Local energies for two electrons on two squares that share a corner

The bonds ⟨ij⟩ are 1–2, 1–3, 2–4, 3–4, 4–5, 4–6, 5–7, 6–7. An up and a down electron hop with amplitude −t, and have energy U on the same site and V on bonded sites. Enclose the lowest eigenvalue E₀ for
  (a) t = 3; U = −2; V = −2
  (b) t = 1; U = −4; V = −2
  (c) t = 2; U = −4; V = 3

Bounds are rounded outwards (lower ones down, upper ones up). Percentages come from the rounded numbers as printed.

(a) Let ψ depend on the particles' sites, in the order named. No off-diagonal element is positive, so by Perron–Frobenius some ground state is nonnegative and has every symmetry. Up to the site permutations (1 7)(2 5 3 6) and (2 3), and exchanging the electrons, the amplitudes (with their weights) are ψ₁ on [1,1] (2), ψ₂ on [1,2] (8), ψ₃ on [1,4] (4), ψ₄ on [1,5] (8), ψ₅ on [1,7] (2), ψ₆ on [2,2] (4), ψ₇ on [2,3] (4), ψ₈ on [2,4] (8), ψ₉ on [2,5] (8), ψ₁₀ on [4,4] (1). The weight w counts the configurations that share an amplitude. H is symmetric for the squared norm Σ wψ², and ⟨H⟩ = Σ wψ(Hψ)/Σ wψ². On the amplitudes, H acts as
  (Hψ)₁ = −2ψ₁ − 12ψ₂
  (Hψ)₂ = −3ψ₁ − 2ψ₂ − 3ψ₃ − 3ψ₆ − 3ψ₇
  (Hψ)₃ = −6ψ₂ − 6ψ₄ − 6ψ₈
  (Hψ)₄ = −3ψ₃ − 3ψ₅ − 6ψ₉
  (Hψ)₅ = −12ψ₄
  (Hψ)₆ = −6ψ₂ − 2ψ₆ − 6ψ₈
  (Hψ)₇ = −6ψ₂ − 6ψ₈
  (Hψ)₈ = −3ψ₃ − 3ψ₆ − 3ψ₇ − 2ψ₈ − 6ψ₉ − 3ψ₁₀
  (Hψ)₉ = −6ψ₄ − 6ψ₈
  (Hψ)₁₀ = −24ψ₈ − 2ψ₁₀
The row sums are −14, −14, −18, −12, −12, −14, −12, −20, −12, −26, so E₀ ≥ −26 (Gershgorin).

For any positive ψ, the lowest level is a weighted average of the entry-by-entry ratios Hψ/ψ, as the overlap of ψ with that nonnegative ground state shows. So the least ratio is a lower bound (Barta), while ⟨H⟩ is an upper bound. ψ = (2, 2, 3, 2, 2, 2, 2, 3, 2, 5) gives Hψ = (−28, −31, −42, −27, −24, −34, −30, −54, −30, −82), with ratios −14, −15.5, −14, −13.5, −12, −17, −15, −18, −15, −16.4. The least gives E₀ ≥ −18, and ⟨H⟩ = (−112 − 496 − 504 − 432 − 96 − 272 − 240 − 1296 − 480 − 410)/(8 + 32 + 36 + 32 + 8 + 16 + 16 + 72 + 32 + 25) = −4338/277 ≤ −15.6606.

ψ = (5, 6, 9, 5, 4, 8, 7, 12, 7, 20) gives Hψ = (−82, −99, −138, −81, −60, −124, −108, −198, −102, −328), with ratios of about −16.4, −16.5, −15.33, −16.2, −15, −15.5, −15.43, −16.5, −14.57, −16.4. The least gives E₀ ≥ −33/2 = −16.5, and ⟨H⟩ = (−820 − 4752 − 4968 − 3240 − 480 − 3968 − 3024 − 19008 − 5712 − 6560)/(50 + 288 + 324 + 200 + 32 + 256 + 196 + 1152 + 392 + 400) ≤ −15.9671.

Hence −16.5 ≤ E₀ ≤ −15.9671, a gap of 3.8% of the trial energy's depth below the best unsymmetrized configuration (at −2). Numerically (uncertified) E₀ ≈ −15.9946, so the lower bound has 95% of the slack.

(b) Now
  (Hψ)₁ = −4ψ₁ − 4ψ₂
  (Hψ)₂ = −ψ₁ − 2ψ₂ − ψ₃ − ψ₆ − ψ₇
  (Hψ)₃ = −2ψ₂ − 2ψ₄ − 2ψ₈
  (Hψ)₄ = −ψ₃ − ψ₅ − 2ψ₉
  (Hψ)₅ = −4ψ₄
  (Hψ)₆ = −2ψ₂ − 4ψ₆ − 2ψ₈
  (Hψ)₇ = −2ψ₂ − 2ψ₈
  (Hψ)₈ = −ψ₃ − ψ₆ − ψ₇ − 2ψ₈ − 2ψ₉ − ψ₁₀
  (Hψ)₉ = −2ψ₄ − 2ψ₈
  (Hψ)₁₀ = −8ψ₈ − 4ψ₁₀
The row sums are −8, −6, −6, −4, −4, −8, −4, −8, −4, −12, so E₀ ≥ −12.

ψ = (1, 1, 1, 1, 1, 2, 1, 2, 1, 4) gives Hψ = (−8, −7, −8, −4, −4, −14, −6, −14, −6, −32), with ratios −8, −7, −8, −4, −4, −7, −6, −7, −6, −8. The least gives E₀ ≥ −8, and ⟨H⟩ = (−16 − 56 − 32 − 32 − 8 − 112 − 24 − 224 − 48 − 128)/(2 + 8 + 4 + 8 + 2 + 16 + 4 + 32 + 8 + 16) = −34/5 = −6.8.

ψ = (5, 4, 4, 2, 2, 8, 4, 8, 3, 20) gives Hψ = (−36, −29, −28, −12, −8, −56, −24, −58, −20, −144), with ratios of about −7.2, −7.25, −7, −6, −4, −7, −6, −7.25, −6.67, −7.2. The least gives E₀ ≥ −29/4 = −7.25, and ⟨H⟩ = (−360 − 928 − 448 − 192 − 32 − 1792 − 384 − 3712 − 480 − 2880)/(50 + 128 + 64 + 32 + 8 + 256 + 64 + 512 + 72 + 400) = −5604/793 ≤ −7.0668.

Hence −7.25 ≤ E₀ ≤ −7.0668, a gap of 6.0% of the trial energy's depth below the best unsymmetrized configuration (at −4). Numerically E₀ ≈ −7.0940, so the lower bound has 85% of the slack.

(c) Now
  (Hψ)₁ = −4ψ₁ − 8ψ₂
  (Hψ)₂ = −2ψ₁ + 3ψ₂ − 2ψ₃ − 2ψ₆ − 2ψ₇
  (Hψ)₃ = −4ψ₂ − 4ψ₄ − 4ψ₈
  (Hψ)₄ = −2ψ₃ − 2ψ₅ − 4ψ₉
  (Hψ)₅ = −8ψ₄
  (Hψ)₆ = −4ψ₂ − 4ψ₆ − 4ψ₈
  (Hψ)₇ = −4ψ₂ − 4ψ₈
  (Hψ)₈ = −2ψ₃ − 2ψ₆ − 2ψ₇ + 3ψ₈ − 4ψ₉ − 2ψ₁₀
  (Hψ)₉ = −4ψ₄ − 4ψ₈
  (Hψ)₁₀ = −16ψ₈ − 4ψ₁₀
The row sums are −12, −5, −12, −8, −8, −12, −8, −9, −8, −20, so E₀ ≥ −20.

ψ = (1, 1, 1, 1, 1, 1, 1, 1, 1, 2) gives Hψ = (−12, −5, −12, −8, −8, −12, −8, −11, −8, −24), with ratios −12, −5, −12, −8, −8, −12, −8, −11, −8, −12. The least gives E₀ ≥ −12, and ⟨H⟩ = (−24 − 40 − 48 − 64 − 16 − 48 − 32 − 88 − 64 − 48)/(2 + 8 + 4 + 8 + 2 + 4 + 4 + 8 + 8 + 4) = −118/13 ≤ −9.0769.

ψ = (6, 4, 6, 4, 4, 7, 5, 7, 5, 18) gives Hψ = (−56, −36, −60, −40, −32, −72, −44, −71, −44, −184), with ratios of about −9.33, −9, −10, −10, −8, −10.29, −8.8, −10.14, −8.8, −10.22. The least gives E₀ ≥ −72/7 ≥ −10.2858, and ⟨H⟩ = (−672 − 1152 − 1440 − 1280 − 256 − 2016 − 880 − 3976 − 1760 − 3312)/(72 + 128 + 144 + 128 + 32 + 196 + 100 + 392 + 200 + 324) = −322/33 ≤ −9.7575.

Hence −10.2858 ≤ E₀ ≤ −9.7575, a gap of 9.2% of the trial energy's depth below the best unsymmetrized configuration (at −4). Numerically E₀ ≈ −9.8114, so the lower bound has 90% of the slack.